Ground state of 9 particles with the Yukawa repulsion exp(−3r)/r in a hard-walled disc

9 identical classical particles are confined to the disc ρ ≤ 1 in 2 dimensions. Each of the 36 pairs adds v = exp(−3r)/r, with r the straight-line distance. Enclose the lowest energy E₀ over all configurations.

Bounds, including the cost of any other n, are rounded outwards (lower ones down, upper ones up). Gaps come from the printed bounds.

The tangent in r² at r = 1.5 gives v ≥ 0.027772 − 0.0090518r² (rounded outwards). All points lie in a ball of squared radius 1, so Σ_pairs r² ≤ 81, and E₀ ≥ 0.26. A regular 9-gon at ρ = 1 has the distances 0.684, 1.286, 1.732, 1.97. Unrounded, they give v = 0.1878, 0.01644, 0.003197, 0.001379, so E₀ ≤ 1.880.

The best of 600 numerical descents (8 mirror lines), with its particles grouped by ρ, and with distances and energies from the unrounded positions:
particles | ρ | azimuths φ (°) | nearest r | Σv within
1 | 0 | – | 1 | 0
8 | 1 | 0 45 90 135 180 225 270 315 | 0.765 | 1.15524
Pairs between rows add 0.39830. The total, verified and rounded up, gives E₀ ≤ 1.55354.

Let K(x, x′) = Σ_m K_m(ρ, ρ′) cos m(φ − φ′). If each K_m is a positive semidefinite form in a few functions of ρ, then Σ_ij K, with i = j included, is a sum of squares. Subtracting it and sharing the one-body terms among the pairs gives E₀ ≥ 36 min [v − 2K(x, x′) + W(x) + W(x′)] with W = −K(x, x)/8. With functions adapted to the trial configuration above, a semidefinite program picks K at sampled positions, and the minimum is then bounded rigorously on small cells that cover all positions. Its dual, the relaxed optimum, is a pair distribution that no configuration need have. The table gives its (uncertified) particle count and mean ρ in zones cut midway between the rows above, omitting zones with under 0.01 and merging neighbours whose means nearly coincide. Gaps are relative to 9a|v′(a)| = 3.91, with a = 0.765 the median nearest distance.
functions for m = 0, 1, … | relaxed optimum | lower bound | gap | seconds
2 1 1 | 9 at 1 | 0.693 | 22% | 3.8
3 2 1 1 1 | 1 at ≈0, 8 at 1 | 1.403 | 3.9% | 4.3
4 3 2 2 1 1 1 1 | 1 at ≈0, 8 at 1 | 1.55314 | 0.010% | 4.3

A harmonic costs nothing on a thin ring where its own sum vanishes. On the trial's largest row, the unrounded angles give Σ_ij cos m(φ − φ′) = 0 for m = 1 to 7. Most of the best kernel's gap of 0.00040 is lost in passing from sampled positions to whole cells.

The number n of particles with ρ < 0.5 is 1 in the trial and 1 in the best kernel's relaxed optimum. Once n is fixed, pairs with two, one or no particles there can have separate minima. For n = 1 a new kernel gives 8 × 0.04063182 + 28 × 0.0438659 ≥ 1.55329. One more kernel is made for n = 0 and one for n = 2 to 9 together (14 s in all), and each n takes the best bound from any kernel, the earlier ones included:
n | E, at least
0 | 1.80759
1 | 1.55329
2 | 1.74500
3 | 1.96997
4 to 9 | 2.17537
Every ground state thus has n = 1, and any other n costs at least 0.19 more. In all, 1.55329 ≤ E₀ ≤ 1.55354, a gap of 0.0064% against the tangent's 33%.